How low can the lattice energy of rigid-ion Mn₂TiO₄ be, over all crystal structures?

Ions are modelled as classical hard spheres with central point charges: Mn²⁺ of radius 0.85 Å, Ti⁴⁺ of radius 0.6 Å and O²⁻ of radius 1.4 Å. Two ions that don't overlap have the energy Z_i Z_j/r, with r in Å, so the unit is e²/(4πε₀ Å), about 14.4 eV. The radii only define a model, which needn't reproduce a real compound. Bound E₀, the infimum of the Ewald energy per formula unit over all periodic arrangements with the composition Mn₂TiO₄, at any density and with any cell.

Bounds are rounded outwards (lower ones down, upper ones up), and the separate crystals' energies up. Gaps come from the printed bounds, as does the final percentage saved, which is rounded up.

Onsager spreads each charge over its ion's surface. By Newton's theorem no pair energy changes, and the total with the self-energies Z²/(2R) is a nonnegative field energy. So E₀ ≥ −(8/0.85 + 16/0.6 + 16/1.4)/2 ≈ −(9.4118 + 26.6667 + 11.4286)/2 ≥ −23.76. Shells of like sign may overlap, since that only lowers their repulsion. So the cations' shells can grow by δ if the anions' shrink by δ. The best δ solves 8/(0.85 + δ)² + 16/(0.6 + δ)² = 16/(1.4 − δ)², and δ = 0.47 gives E₀ ≥ −(8/1.32 + 16/1.07 + 16/0.93)/2 ≈ −(6.0606 + 14.9533 + 17.2043)/2 ≥ −19.11.

The contact distances are Mn–Mn 1.7, Mn–Ti 1.45, Mn–O 2.25, Ti–Ti 1.2, Ti–O 2, O–O 2.8, and the radius ratios are 0.61 and 0.43. Each structure type (or its antitype) below has its free parameters tuned within a range and is shrunk until ions touch. Only the nearest shells are listed.
type | O around Mn | O around Ti | touching, to 0.5% | volume (Å³) | E, at most
K₂NiF₄ (c/a = 2.94) | 1 at 2.26, 4 at 2.58 | 6 at 2.00, 16 at 4.47 | Mn–O, Ti–O | 94.1 | −15.205
spinel | 6 at 2.25, 2 at 3.91 | 4 at 2.00, 12 at 3.78 | Mn–O, Ti–O | 94.0 | −15.101
The first is I4/mmm with a = 4.000 and c/a = 2.942, Mn at (0, 0, 0.362), Ti at (0, 0, 0), O at (0, 1/2, 0) and (0, 0, 0.17). Separate crystals, 2 MnO (rock salt type, −3.1067 each) + TiO₂ (rutile type, −9.5309), give −15.744, which is lower.
The K₂NiF₄ type lies 3.905 above the better smearing bound. No shells overlap in it, so all of that is field energy.

More generally, replace each pair energy by a smooth h_ij(r) that is no larger beyond contact. If the matrix of Fourier transforms ĥ_ij(k) is positive semidefinite, the sum of h over all pairs and self-pairs is a sum of squares over k, so E₀ ≥ −[2h_MnMn(0) + h_TiTi(0) + 4h_OO(0)]/2. A semidefinite program takes h_ij as a Gaussian-smoothed pair energy plus a polynomial in r² times a Gaussian, and interval arithmetic verifies it. Its dual is the relaxed optimum, a set of neighbour shells (uncertified, and counted only above 0.02 neighbours) that no crystal need have. Gaps are relative to the best lattice energy found.
method | O touching Mn | O touching Ti | h_MnMn(0), h_TiTi(0), h_OO(0) | lower bound | gap | seconds (per Gaussian width)
ionic radii | – | – | 4.706, 26.667, 2.857 | −23.76 | 51% | –
shifted radii | – | – | 3.030, 14.953, 4.301 | −19.11 | 21% | –
degree 3 | 4.78 | 10.4 | 2.509, 11.791, 4.291 | −16.99 | 7.9% | 0.4
degree 7 | 4.24 | 9.39 | 2.367, 11.173, 4.300 | −16.554 | 5.1% | 0.8
degree 15 | 4.27 | 9.16 | 2.384, 11.241, 4.249 | −16.503 | 4.8% | 1.5
degree 23 | 4.27 | 9.16 | 2.383, 11.238, 4.250 | −16.502 | 4.8% | 2.3
So −16.502 ≤ E₀ ≤ −15.744.

nearest shells | relaxed optimum | K₂NiF₄ type
Mn around Mn | 5.08 at 3.62, 2.43 at 5.74 | 1 at 3.25, 4 at 3.87
Ti around Mn | 3.49 at 3.37, 8.64 at 5.48 | 4 at 3.26, 1 at 4.26
O around Mn | 4.27 at 2.25, 6.13 at 3.81 | 1 at 2.26, 4 at 2.58
Ti around Ti | 9.86 at 3.12, 1.18 at 3.87 | 4 at 4.00, 4 at 5.66
O around Ti | 9.16 at 2.00, 15.7 at 3.53 | 6 at 2.00, 16 at 4.47
O around O | 12 at 2.80, 11.1 at 4.22 | 6 at 2.83, 2 at 3.40
Without the hard cores between like charges, the bound falls to −17.07, and the optimum has O–O pairs at 2.45.

So forming Mn₂TiO₄ from the separate crystals above can save at most 4.9% of their lattice energy.